Weighted clusters for the mixed-field Ising antiferromagnet on the bilayer square lattice, J = (1, 1), g = 2.5, h = 2.5

Spins 1/2 with Pauli matrices X, Y, Z sit on the infinite bilayer square lattice. Its 2D cell has two sites (A1, A2), and A1(1,0) is A1 shifted by (1,0) cells. Each cell's five bonds form two symmetry classes:
class 1, J₁ = 1: A1–A1(1,0), A1–A1(0,1), A2–A2(1,0), A2–A2(0,1) (in a layer, making separate nets)
class 2, J₂ = 1: A1–A2 (rungs, making dimers)
H = Σ J ZᵢZⱼ − h Σ Xᵢ − g Σ Zᵢ counts each bond once, with g = 2.5 and h = 2.5. Bound the ground-state energy per site, e.

Bounds are rounded outwards (lower ones down, upper ones up). Gaps and percentages come from the printed numbers.

Let z₁, z₂ be the means of ⟨ZZ⟩ over each class, x that of ⟨X⟩ over the sites and m that of ⟨Z⟩ over the sites. Then e = 2z₁ + 0.5 z₂ − 2.5 x − 2.5 m. A site's X term anticommutes with its half of its bonds plus its Z term, of norm 5. Their squares add, so e ≥ −√(2.5² + 5²) ≥ −5.5902.

Any state bounds e from above. These repeat a unit along the given cell vectors, perhaps with commuting or disjoint gates on top, so that interval arithmetic can evaluate them on the infinite lattice.
optimized unit | repeated by | e ≤
four unentangled spins | (1,1) (1,−1) | −3.2725
four spins with 10 commuting gates exp(−iθSᶻSᶻ), one a bond, in local axes | (1,1) (1,−1) | −3.2884
one 16-site cluster | (2,−2) (1,3) | −3.2840
one 16-site cluster joined by four 4-site gates | (2,2) (2,−2) | −3.2899

For Anderson's cluster bound, spread one cell's total couplings, 4 for z₁, 1 for z₂, −5 for x and −5 for m, over the matching terms in a cluster, to make an operator W. Averaged over its symmetry copies, ⟨W⟩ = 2e in the ground state, so e ≥ λ/2 for its lowest eigenvalue λ. The weights can be tuned, and other terms added with weights that cancel over equivalent places, since neither changes that average. These are six of 41 clusters tried with tuned weights, each the best trade-off of bound and simplicity in its size range, except III, picked as a weaker contrast:
I, A1 with four of its five neighbours: A1, A1(−1,0), A1(0,1), A1(0,−1), A2
II, A1 with its five neighbours and one further site: A1, A1(−1,0), A1(1,0), A1(0,1), A1(0,−1), A2, A2(−1,0)
III, a class-1 square with four of its twelve neighbours: A1, A1(1,0), A1(1,1), A1(0,1), A2, A2(1,0), A2(0,1), A2(1,1)
IV, A1 with its five neighbours and three further sites: A1, A1(−1,0), A1(1,0), A1(0,1), A1(0,−1), A2, A2(−1,0), A1(−1,1), A1(−1,−1)
V, a class-2 bond with its eight neighbours: A1, A2, A1(1,0), A1(−1,0), A1(0,1), A1(0,−1), A2(1,0), A2(−1,0), A2(0,1), A2(0,−1)
VI, a class-1 bond with its eight neighbours and two further sites: A1, A1(1,0), A2, A2(1,0), A1(−1,0), A1(2,0), A2(−1,0), A2(2,0), A1(0,1), A1(0,−1), A1(1,1), A1(1,−1)

The table has certified lower bounds on e, with the number of free weights in brackets. The gap is from a row's best bound to the best trial state's energy, relative to that energy's magnitude, 3.2899.
cluster | sites | bonds by class | equal weights | tuned weights | added pair terms | added three-site terms | gap | seconds
I | 5 | 3+1 | −4.5010 | −3.3874 (7) | −3.3873 (20) | −3.3873 (42) | 3.0% | 0.2
II | 7 | 5+2 | −4.1856 | −3.3431 (14) | −3.3341 (61) | not run | 1.3% | 1
III | 8 | 8+4 | −3.3587 | none free | none free | none free | 2.1% | <0.1
IV | 9 | 9+2 | −3.6143 | −3.3255 (18) | −3.3156 (98) | not run | 0.78% | 23
V | 10 | 8+5 | −3.7303 | −3.3191 (3) | −3.3164 (8) | −3.3145 (22) | 0.75% | 1
VI | 12 | 12+4 | −3.4569 | −3.3109 (14) | not run | not run | 0.64% | 4
On VI, tuned weights close 87% of the gap from −3.4569. The 7 sites of II beat the 8 of III by 0.0246.

Number the sites of VI from 1 to 12. Each row's terms share its weight evenly.
for | terms | equal weight | mean in a ground state of that W | tuned weight
z₁ | 1–2 | 1/3 | −0.739 | 0.95
z₁ | 1–5, 2–6 | 2/3 | −0.467 | 0.83
z₁ | 1–9, 1–10, 2–11, 2–12 | 4/3 | −0.544 | 1.71
z₁ | 3–4 | 1/3 | −0.507 | 0.16
z₁ | 3–7, 4–8 | 2/3 | −0.368 | 0.16
z₁ | 9–11, 10–12 | 2/3 | −0.317 | 0.19
z₂ | 1–3, 2–4 | 0.5 | −0.616 | 0.93
z₂ | 5–7, 6–8 | 0.5 | −0.194 | 0.07
x | 1, 2 | −5/6 | 0.495 | −2.85
x | 3, 4 | −5/6 | 0.665 | −0.68
x | 5, 6 | −5/6 | 0.746 | −0.41
x | 7, 8 | −5/6 | 0.798 | −0.09
x | 9, 10, 11, 12 | −5/3 | 0.726 | −0.97
m | 1, 2 | −5/6 | −0.022 | −2.7
m | 3, 4 | −5/6 | 0.162 | −0.7
m | 5, 6 | −5/6 | 0.372 | −0.45
m | 7, 8 | −5/6 | 0.288 | −0.11
m | 9, 10, 11, 12 | −5/3 | 0.281 | −1.04
Equal weights let m be −0.022 on site 1 but 0.372 on the equivalent site 5. Tuning gives these two terms the weights −1.4 and −0.23, and both means become 0.162 in a mixture of the tuned W's lowest states. With these rounded weights, interval Cholesky factorization proves W ≥ −6.6218, so e ≥ −3.3109.

So −3.3109 ≤ e ≤ −3.2899, which is 0.0174 to 0.0384 below the unentangled state's −3.2725. Diagonalizing 16 sites with periods (2,2) (2,−2) gives an uncertified −3.2946.
uncertified mean | optimum of cluster VI | best trial state | difference × coefficient in e
z₁ | −0.5042 | −0.5564 | −0.1044
z₂ | −0.5022 | −0.5566 | −0.0272
x | 0.6581 | 0.6132 | 0.1123
m | 0.1624 | 0.1462 | 0.0405
The last column adds up to 0.0212, which differs from cluster VI's gap of 0.0210 owing to rounding.

Retuning cluster V, without added terms, at other values of g gives these bounds, beside its uncertified means:
g | e ≥ | z₁ | z₂ | x | m
1 | −3.1705 | −0.69 | −0.68 | 0.56 | 0.05
1.5 | −3.2016 | −0.65 | −0.64 | 0.59 | 0.08
2 | −3.2494 | −0.59 | −0.57 | 0.62 | 0.12
3 | −3.4178 | −0.37 | −0.35 | 0.72 | 0.23
3.5 | −3.5529 | −0.23 | −0.19 | 0.77 | 0.31
4.5 | −3.9465 | 0.07 | 0.09 | 0.80 | 0.47
Used as a trial state at another g, the original ground state has energy e + (−m)(g − 2.5), which can't be below that row's bound. Since e ≤ −3.2899, g = 3 gives m ≤ (−3.4178 + 3.2899)/(−0.5) ≤ 0.256 and g = 1.5 gives m ≥ (−3.2016 + 3.2899)/1 ≥ 0.088.